Two unequal rooms joined by three doors

The hard box 0 < x < 19, 0 < y < 12 has a thin hard wall at x = 10, open for 0 < y < 2, 5 < y < 6 and 7 < y < 12. Bound the lowest levels of the continuum −∇².

Bounds, including those on the lowest level's shift, are rounded outwards (lower ones down, upper ones up). Gaps, percentages and the shift come from the printed numbers.

Without the wall, the first levels are 505π²/51984 = 0.09588 and 937π²/51984 = 0.1779. With the doors shut, the first is 61π²/3600 = 0.16723. At energy E, the mode sin qy with q = mπ/12 has κ = √(q² − E), and with unit value at the wall and zero at both ends, its slope drops there by D = κ(coth 10κ + coth 9κ).

Weinstein's method lowers the levels by relaxing ψ = 0 on the wall to the single condition ∫gψ dy = 0. Take g = 2 on (2, 2.25), 2 on (2.25, 4.75), 8 on (4.75, 5), 8 on (6, 6.25), 5 on (6.25, 6.75) and 12 on (6.75, 7), so that G = ∫g sin qy dy = [2 cos(2q) + 6 cos(19q/4) − 8 cos(5q) + 8 cos(6q) − 3 cos(25q/4) + 7 cos(27q/4) − 12 cos(7q)]/q. At E = 0.155:

m | κ | D | G | G²/D ≤
1 | 0.2940427i | −1.98635 | 13.47039 | −91.34
2 | 0.3452 | 0.6925 | 3.949 | 22.52
3 | 0.6796 | 1.3592 | −5.7468 | 24.30
4 | 0.9704 | 1.941 | 0.578 | 0.18
5 | 1.2484 | 2.497 | 2.493 | 2.49
6 | 1.5207 | 3.041 | −4.845 | 7.72
7 | 1.790 | 3.580 | −2.493 | 1.74
8 | 2.057 | 4.114 | 4.395 | 4.70
9 | 2.323 | 4.646 | −0.509 | 0.06
10 | 2.588 | 5.176 | −5.085 | 5.00

The later terms add at most 18.85, for a total of at most −3.78. A negative total means that the constraint removes the one level below E, so λ₁ ≥ 0.155. From above, let ψ solve −∇²ψ = Eψ in each room. Across the doors it is piecewise linear, with 0 at the ends and 1 at 1, 1 at 1.5, 2 at 5.5, 5 at 7.5 and 6 at 9.5. Its transform is F = [sin(q) + 2 sin(3q/2) − 2 sin(2q) − 4 sin(5q) + 8 sin(11q/2) − 4 sin(6q) − 10 sin(7q) + 19/2 sin(15q/2) + 29/10 sin(19q/2)]/q². At E = 0.158:

m | κ | D | F | F²D ≤
1 | 0.2991i | −2.591 | 14.226 | −524.3
2 | 0.34082 | 0.6839 | −15.560 | 165.6
3 | 0.6774 | 1.3548 | 9.9004 | 132.8
4 | 0.9688 | 1.938 | −0.011 | 0.1
5 | 1.247 | 2.494 | −2.029 | 10.3
6 | 1.5197 | 3.039 | 3.811 | 44.2
7 | 1.789 | 3.578 | 1.233 | 5.5
8 | 2.0563 | 4.113 | −1.599 | 10.6
9 | 2.3224 | 4.645 | 0.183 | 0.2
10 | 2.5876 | 5.175 | 2.555 | 33.8

The later terms add at most 94.9, for a total of at most −26.3. This has the sign of ∫|∇ψ|² − Eψ², so λ₁ ≤ 0.158. With several functions of each kind the sums become matrices, whose negative eigenvalues count the levels. The first row below starts afresh, with a constant g on each piece of wall and a single hat function in each door, and later rows subdivide these, most finely near the wall's tips.

functions g, ψ | λ₁ | λ₂ | λ₃ | λ₄ | λ₁'s gap/shift | time
2, 3 | 0.1545 to 0.1605 | 0.1824 to 0.1847 | 0.333 to 0.347 | 0.3835 to 0.3851 | 55% | 0.2 s
10, 9 | 0.1557 to 0.1570 | 0.1828 to 0.1833 | 0.3364 to 0.3394 | 0.3837 to 0.3841 | 12% | 0.2 s
20, 20 | 0.15609 to 0.15637 | 0.1829 to 0.1830 | 0.3369 to 0.3375 | 0.3838 to 0.3839 | 2.5% | 0.3 s
42, 45 | 0.156196 to 0.156225 | 0.1829 to 0.1830 | 0.3370 to 0.3372 | 0.3838 to 0.3839 | 0.26% | 0.5 s

The shift of λ₁ from the shut room is 0.01100 to 0.01104, and the table divides by the first. That is 15% of what removing the wall would give, with 67% of it open.